From density inequalities to an energy bound: Au⁷²⁺

Au⁷²⁺ (nitrogen-like gold) has 7 electrons and a fixed nucleus, with H = Σᵢ(−½∇ᵢ² − 79/rᵢ) + W (continuum, nonrelativistic, atomic units), where W sums 1/rᵢⱼ over 21 pairs. A state with density ρ has kinetic energy T ≥ K∫ρ^(5/3) with K = 2.235 (Lieb–Thirring, with Frank, Hundertmark, Jex and Nam's constant), and ⟨W⟩ ≥ D(ρ) − C∫ρ^(4/3) with C = 1.68 (Lieb–Oxford), where D is the Hartree energy. Use them to bound Au⁷²⁺'s lowest energy E.

Bounds are rounded outwards (lower ones down, upper ones up). Gaps and percentages come from the printed numbers.

The Hartree–Fock determinant 1s² 2s² 2p³ ⁴S° gives E ≤ −9802. It has T = 9803 against K∫ρ^(5/3) = 6743, and a repulsion 99 below its Hartree energy against the allowance C∫ρ^(4/3) = 197 (ρ spherically averaged). So Lieb–Thirring gives away 3060, or 31% of T, and Lieb–Oxford 98.

Without W, Lieb–Thirring gives E ≥ −1.471 × 79² × 7^(1/3) ≥ −17562, where the exact shells give −79²(2/2 + 5/8) ≥ −10142. To keep W, use D(ρ) ≥ ∫Vρ − D(σ), which drops D(ρ − σ) ≥ 0. Here σ is a sum of Gaussians of charges q and radii a, with the potential V = Σq erf(r/a)/r. Then E ≥ 7μ − D(σ) + ∫min[Kρ^(5/3) − Cρ^(4/3) − (79/r − V + μ)ρ], minimized over ρ at each point. With (q, a) = (0.06, 0.001), (0.38, 0.0049), (1.5, 0.015), (5.08, 0.04) and μ = −740, E ≥ −17203. That is still 7061 below the bare shells.

Instead, apply Lieb–Thirring only to a share ε of T, just to tame the concave term, and keep the rest exact. As f(ρ) = εKρ^(5/3) − Cρ^(4/3) ≥ −C²ρ/(4εK), that costs about εT + 7C²/(4εK) = 9803ε + 2.21/ε, which suggests ε ≈ 0.015. The full bound is best at ε = 0.015, which leaves 7 electrons in h = −0.4925∇² − 79/r + V − C²/(0.06K), a shift of about 21.0. Then (q, a) = (0.47, 0.0078), (1.32, 0.017), (5.16, 0.06) gives D(σ) ≤ 435.2 (the unrounded sum of self-energies near 11.3, 40.9, 177 and cross terms near 37.4, 45.2, 123) and, per electron, the lower bounds 1s² −3001.6, 2s² −718.9, 2p³ −707.8, so E ≥ −9564.4 − 435.2 ≥ −10000.

A better line under f is a tangent to its convex envelope g, taken at the local value of σ: f(ρ) ≥ g(σ) + g′(σ)(ρ − σ). For ε = 0.019, g = f above ρ = (C/(2εK))³ = 7740, where the determinant has about 1.8 electrons. Now h = −0.4905∇² − 79/r + V + g′(σ), with (q, a) = (0.25, 0.0064), (1.45, 0.015), (5.24, 0.059). The tables give its terms at a few radii (adding V's parts as rounded), and then its filled levels beside the unscreened ones.

r | σ | V | g′(σ)
0.01 | 68800 | 24 + 95 + 99 = 218 | 27.0
0.02 | 17100 | 12 + 68 + 97 = 177 | −10.7
0.05 | 2240 | 5 + 29 + 81 = 115 | −16.6
0.1 | 259 | 2.5 + 14.5 + 51.5 = 68.5 | −16.6
0.2 | 0.0468 | 1.3 + 7.2 + 26.2 = 34.7 | −16.6

subshell | electrons | −79²/(1.962n²) | determinant's orbital energy | level ≥
1s | 2 | −3181 | −2987 | −2983.3
2s | 2 | −795 | −703 | −714.8
2p | 3 | −795 | −696 | −705.7

With D(σ) ≤ 436.3 (the unrounded sum of self-energies near 3.90, 55.9, 186 and cross terms near 25.1, 24.9, 141) and ∫[σg′(σ) − g(σ)] ≤ 32.6, E ≥ −9513.3 − 436.3 − 32.6 ≥ −9983. Other shares, with σ refitted, give:

ε | constant shift: E ≥ | tangent: E ≥ | gain
0.005 | −10195 | −10195 | none
0.009 | −10038 | −10037 | 1
0.04 | −10164 | −10030 | 134
0.08 | −10576 | −10158 | 418

Evaluating each step in the determinant splits the gap (uncertified):

step | constant, ε = 0.015 | tangent, ε = 0.019
Lieb–Oxford | 98.00 | 98.00
Lieb–Thirring on εT | 45.90 | 58.14
replacing f by a line | 51.35 | 22.10
D(ρ − σ) | 0.04 | 0.05
the rest (orbital relaxation, mesh and rounding) | 2.71 | 2.71

The pointwise, constant and tangent bounds miss the determinant by 76%, 2.0% and 1.8% of its energy. In the last, Lieb–Oxford causes 54% of the gap. The bound −9983 closes 47% of the bare shells' gap. Onsager's smearing, which needs no share of T, gives the best bound, E ≥ −9876. The pointwise, constant and tangent bounds took 0.5, 0.8 and 2 seconds, but the constant one started from the σ of Onsager's bound, which took 2.